H₄³⁺ as a rectangle: a lower bound from the local energy, built term by term

An electron moves around these fixed nuclei, with positions (x, y, z) in bohr:
  1: charge 1 at (3.5, 2.5, 0)
  2: charge 1 at (3.5, −2.5, 0)
  3: charge 1 at (−3.5, 2.5, 0)
  4: charge 1 at (−3.5, −2.5, 0)
E is the ground-state energy. In atomic units, without the constant repulsion between the nuclei, H = −∇²/2 + V, where V is the sum over the nuclei of −(charge)/(distance from the nucleus). Write Δ for ∇².
A variational calculation with many Gaussians gives E ≈ −0.9947 (computed). The task is to prove a lower bound without a basis set.

Terms that are alike share a coefficient, and are written as sums:
  Σ is over all the nuclei
  Σ_K is over the pairs (1, 2) and (3, 4), 5.0 apart
  Σ_L is over the pairs (1, 3) and (2, 4), 7.0 apart
  Σ_M is over the pairs (1, 4) and (2, 3), 8.6 apart
Inside a sum, a is the electron's distance from the first nucleus and b from the second. So |∇a| = 1 and Δa = 2/a, and c = ∇a·∇b is the cosine of the angle between the directions to the two nuclei. Also r² = x² + y² + z².

The local energy of φ = exp(−S) is
  W = Hφ/φ = V + ΔS/2 − |∇S|²/2.
For any state ψ, integration by parts gives ⟨ψ|H − W|ψ⟩ = ∫|∇ψ − ψ∇φ/φ|²/2 ≥ 0, so E ≥ inf W (Barta's inequality). Here S must be finite inside the region. It may have cusps, but no kink across a surface, which would add a delta function to W. W is concave in the coefficients of S, so optimizing them is a convex problem with one constraint for each configuration, and only a few constraints are active. Adding a multiple of f to S changes W at the rate Δf/2 − ∇S·∇f. It can raise the best bound by at most its coefficient times the sum of these rates, weighted by the active constraints' Lagrange multipliers. Limits are for ε → 0⁺. Where W diverges, the constraint is that its leading coefficient is not negative, and the rates are those of that coefficient. The rates use the printed coefficients. Multipliers and optimized values are only computed. The multipliers add up to 1, apart from those where W diverges, and negligible ones are left out. “Proved” means that W ≥ the bound was verified for all configurations by interval arithmetic on boxes, with 1/r as a coordinate far away, and with each pole bounded through its coefficient. Proved bounds are rounded down, and the gaps and their percentages come from the bounds and E as printed.

Start with S = α Σ(a), a product of orbitals on all the nuclei. W's poles at the nuclei must not be negative, so α ≥ 1. But far away all the ∇a are parallel, so |∇S|² tends to at least 16, and the best bound is only −8. S needs each cusp only near its own nucleus.

Each new term comes from a scan of simple ones, with additive constants sized from the variational calculation. Every candidate in turn is added, with all the coefficients roughly optimized, and one is picked by how close its bound comes to the computed E, with a penalty for a long formula. The other candidates shown are sampled afterwards, favouring those that gain, but leaving out any that beat it or nearly tie. Pairs of the candidates shown are tried too, though some may be skipped. A pair is kept only if it looks clearly better than those tried that include the term picked and have no tiny coefficient. The search also tries dropping a term that it added earlier, or changing any additive constant in it. These tries are reported only when they are adopted.

Round 1. About 110 candidates are tried for a term βf, including these:
  f = ln(Σ(exp(−0.5a))), for which, with m for the sum, ∇m = Σ((−0.5 exp(−0.5a))∇a), Δm = Σ((0.25 − 1/a) exp(−0.5a)) and Δf = Δm/m − |∇m|²/m².
  f = ln(Σ(1/(10 + a)²)), for which, with m for the sum, ∇m = Σ((−2/(10 + a)³)∇a), Δm = Σ(6/(10 + a)⁴ − 4/(a(10 + a)³)) and Δf = Δm/m − |∇m|²/m².
  f = Σ(ln(5 + a²)), Δf = Σ(6/(5 + a²) − 4a²/(5 + a²)²).
  f = √(5 + r²), Δf = 3/√(5 + r²) − r²/((5 + r²)√(5 + r²)).
With all the coefficients optimized again:
  f | best β | bound
  ln(Σ(exp(−0.5a))) | −2.3 | −1.03
  ln(Σ(1/(10 + a)²)) | −15 | −1.18
  Σ(ln(5 + a²)) | no gain (meaning under about 1% of what is left to gain)
  √(5 + r²) | −2.3 | −1.54
Keep ln(Σ(exp(−0.5a))), so that S = α Σ(a) + β ln(Σ(exp(−0.5a))).
With β = −2.3 and α = 0, E ≥ −1.034 is proved, which leaves a gap of 0.039 to the computed E.
At the optimum, the active constraint is:
  (1) (3.3, 2.6, 0.9), 0.93 from nucleus 1: multiplier 1

Round 2. About 100 candidates are tried for a term γf, including these:
  f = Σ(1/(0.5 + a²)), Δf = Σ(8a²/(0.5 + a²)³ − 6/(0.5 + a²)²).
  f = ln(Σ(exp(−0.8a))), for which, with m for the sum, ∇m = Σ((−0.8 exp(−0.8a))∇a), Δm = Σ((0.64 − 1.6/a) exp(−0.8a)) and Δf = Δm/m − |∇m|²/m².
  f = Σ_L(1/(5 + ab)), Δf = Σ_L(−2a/(b(5 + ab)²) − 2b/(a(5 + ab)²) − 2c/(5 + ab)² + 2a²/(5 + ab)³ + 2b²/(5 + ab)³ + 4abc/(5 + ab)³).
  f = Σ_M(ln(5 + (a − b)²)), Δf = Σ_M(4(a − b)/(a(5 + (a − b)²)) − 4(a − b)/(b(5 + (a − b)²)) + 4(1 − c)/(5 + (a − b)²) + 8(a − b)²(c − 1)/(5 + (a − b)²)²).
  f = Σ(ln(0.5 + a²)), Δf = Σ(6/(0.5 + a²) − 4a²/(0.5 + a²)²).
Two more from the sample are left out, because their weighted sums of rates are unreliable.
With all the coefficients optimized again:
  f | rate at (1) | best γ | bound
  Σ(1/(0.5 + a²)) | 0.75 | 0.011 | −1.028
  ln(Σ(exp(−0.8a))) | −0.041 | −0.50 | −1.014
  Σ_L(1/(5 + ab)) | 0.029 | 0.10 | −1.031
  Σ_M(ln(5 + (a − b)²)) | 0.18 | 0.013 | −1.033
  Σ(ln(0.5 + a²)) | −0.18 | −0.036 | −1.028
Keep ln(Σ(exp(−0.8a))), so that S = α Σ(a) + β ln(Σ(exp(−0.5a))) + γ ln(Σ(exp(−0.8a))).
With γ = −0.5, β = −1.39 and α = 0.01, E ≥ −1.0148 is proved, which leaves a gap of 0.020.
At the optimum, the active constraints are:
  (1) (3.26, 2.26, 1.11), 1.2 from nucleus 1: multiplier 0.5
  (2) (1.6, 0, 0), 3.1 from nuclei 1 and 2: multiplier 0.25
  (3) (4.1, 2.7, 0), 0.63 from nucleus 1: multiplier 0.25

Round 3. About 100 candidates are tried for a term δf, including these:
  f = Σ_M((a − b)⁴), Δf = Σ_M(8(a − b)³/a − 8(a − b)³/b + 24(1 − c)(a − b)²).
  f = ln(Σ(1/(10 + a)²)).
  f = Σ(a²/(5 + a)), Δf = Σ(6/(5 + a) − 6a/(5 + a)² + 2a²/(5 + a)³).
  f = Σ(ln(5 + a)), Δf = Σ(2/(a(5 + a)) − 1/(5 + a)²).
  f = Σ_L(ab/(a + b)), Δf = Σ_L(2a/(b(a + b)) + 2b/(a(a + b)) + 2c/(a + b) − 2a(2 + c)/(a + b)² − 2b(2 + c)/(a + b)² + 4ab(1 + c)/(a + b)³).
  f = Σ_K((a − b)²), Δf = Σ_K(12 − 4a/b − 4b/a − 4c).
With all the coefficients optimized again:
  f | rates at (1), (2), (3) | weighted sum | best δ | bound
  Σ_M((a − b)⁴) | 1100, 350, −3600 | −260 | −0.000011 | −1.0137
  ln(Σ(1/(10 + a)²)) | 0.012, −0.020, 0.0068 | 0.0027 | 1.8 | −1.0107
  Σ(a²/(5 + a)) | 0.39, 1.0, −1.5 | 0.07 | 0.077 | −1.0093
  Σ(ln(5 + a)) | −0.012, 0.094, −0.11 | −0.01 | −0.67 | −1.0083
  Σ_L(ab/(a + b)) | −0.13, 0.068, 0.052 | −0.035 | −0.015 | −1.0137
  Σ_K((a − b)²) | 3.4, 3.3, −6.3 | 0.95 | no gain
Keep Σ(ln(5 + a)), so that S = α Σ(a) + β ln(Σ(exp(−0.5a))) + γ ln(Σ(exp(−0.8a))) + δ Σ(ln(5 + a)).
With δ = −0.67, γ = −0.39, β = −1.735 and α = 0.06, E ≥ −1.0087 is proved, which leaves a gap of 0.014.
At the optimum, the active constraints are:
  (1) (2.72, 1.86, 1.06), 1.5 from nucleus 1: multiplier 0.43
  (2) (4.22, 2.43, 0), 0.72 from nucleus 1: multiplier 0.41
  (3) (1.6, 0, 0), 3.1 from nuclei 1 and 2: multiplier 0.15
  (4) (1/ε, 0.2/ε, 0), far away: multiplier 0.01

Round 4. About 90 candidates are tried for a term ηf, including these:
  f = Σ_L(1/(a + b)), Δf = Σ_L(−2/(a(a + b)²) − 2/(b(a + b)²) + 4(1 + c)/(a + b)³).
  f = ln(Σ(1/(3 + a))), for which, with m for the sum, ∇m = Σ((−1/(3 + a)²)∇a), Δm = Σ(2/(3 + a)³ − 2/(a(3 + a)²)) and Δf = Δm/m − |∇m|²/m².
  f = Σ_K(ln(a + b)), Δf = Σ_K(2/(a(a + b)) + 2/(b(a + b)) − 2(1 + c)/(a + b)²).
  f = Σ_K((a − b)²).
  f = Σ_L(ab/(a + b)).
  f = y²/(5 + r²), Δf = 2/(5 + r²) − 14y²/(5 + r²)² + 8r²y²/(5 + r²)³.
  f = Σ_M((a − b)⁴).
With all the coefficients optimized again:
  f | rates at (1), (2), (3), (4) | weighted sum | best η | bound
  Σ_L(1/(a + b)) | −0.0051, 0.020, −0.011, 0 | 0.0044 | 0.47 | −1.0071
  ln(Σ(1/(3 + a))) | 0.014, 0.0067, −0.013, 0 | 0.0068 | 0.082 | −1.0078
  Σ_K(ln(a + b)) | 0.045, −0.072, 0.089, 0 | 0.0032 | no gain
  Σ_K((a − b)²) | 5.1, 0.098, 3.3, 0 | 2.7 | 0.00058 | −1.0074
  Σ_L(ab/(a + b)) | −0.052, 0.099, 0.070, −1.4 | 0.015 | no gain
  y²/(5 + r²) | 0.039, 0.071, 0.13, 0 | 0.065 | 0.051 | −1.0062
  Σ_M((a − b)⁴) | 1400, −2500, 340, 0 | −370 | −0.0000057 | −1.0071
Keep y²/(5 + r²), so that S = α Σ(a) + β ln(Σ(exp(−0.5a))) + γ ln(Σ(exp(−0.8a))) + δ Σ(ln(5 + a)) + ηy²/(5 + r²).
With η = 0.05, δ = −0.66, γ = −0.46, β = −1.608 and α = 0.0616, E ≥ −1.0065 is proved, which leaves a gap of 0.012.
At the optimum, the active constraints are:
  (1) (2.1, 1.6, 0), 1.7 from nucleus 1: multiplier 0.54
  (2) (4.16, 2.83, 0), 0.74 from nucleus 1: multiplier 0.44
  (3) (1.7, 0, 0), 3.1 from nuclei 1 and 2: multiplier 0.01
  (4) (1/ε, 0.2/ε, 0), far away: multiplier 0.01

Round 5. About 90 candidates are tried for a term ζf, including these:
  f = Σ_L(ab/(0.5 + a + b)), Δf = Σ_L(2a/(b(0.5 + a + b)) + 2b/(a(0.5 + a + b)) + 2c/(0.5 + a + b) − 2a(2 + c)/(0.5 + a + b)² − 2b(2 + c)/(0.5 + a + b)² + 4ab(1 + c)/(0.5 + a + b)³).
  f = Σ_M((a − b)²), Δf = Σ_M(12 − 4a/b − 4b/a − 4c).
  f = Σ_K((a − b)²).
  f = Σ_L(ln(a² + b²)), Δf = Σ_L(12/(a² + b²) − 4a²/(a² + b²)² − 4b²/(a² + b²)² − 8abc/(a² + b²)²).
With all the coefficients optimized again:
  f | rates at (1), (2), (3), (4) | weighted sum | best ζ | bound
  Σ_L(ab/(0.5 + a + b)) | 0.081, −0.22, 0.088, −1.4 | −0.066 | −0.047 | −1.0042
  Σ_M((a − b)²) | 17.4, −21.4, 11.6, 0 | 0.096 | no gain
  Σ_K((a − b)²) | 4.98, −6.01, 3.39, 0 | 0.079 | no gain
  Σ_L(ln(a² + b²)) | 0.45, −0.43, 0.31, 0 | 0.057 | 0.075 | −1.0029
Keep Σ_L(ln(a² + b²)), so that S = α Σ(a) + β ln(Σ(exp(−0.5a))) + γ ln(Σ(exp(−0.8a))) + δ Σ(ln(5 + a)) + ηy²/(5 + r²) + ζ Σ_L(ln(a² + b²)).
With ζ = 0.07, η = 0.107, δ = −0.75, γ = −0.54, β = −1.514 and α = 0.056, E ≥ −1.0031 is proved, which leaves a gap of 0.0084.

In all, S = 0.056 Σ(a) − 1.514 ln(Σ(exp(−0.5a))) − 0.54 ln(Σ(exp(−0.8a))) − 0.75 Σ(ln(5 + a)) + 0.107y²/(5 + r²) + 0.07 Σ_L(ln(a² + b²))
gives E ≥ −1.0031. The gap is 0.84% of the binding energy, −E.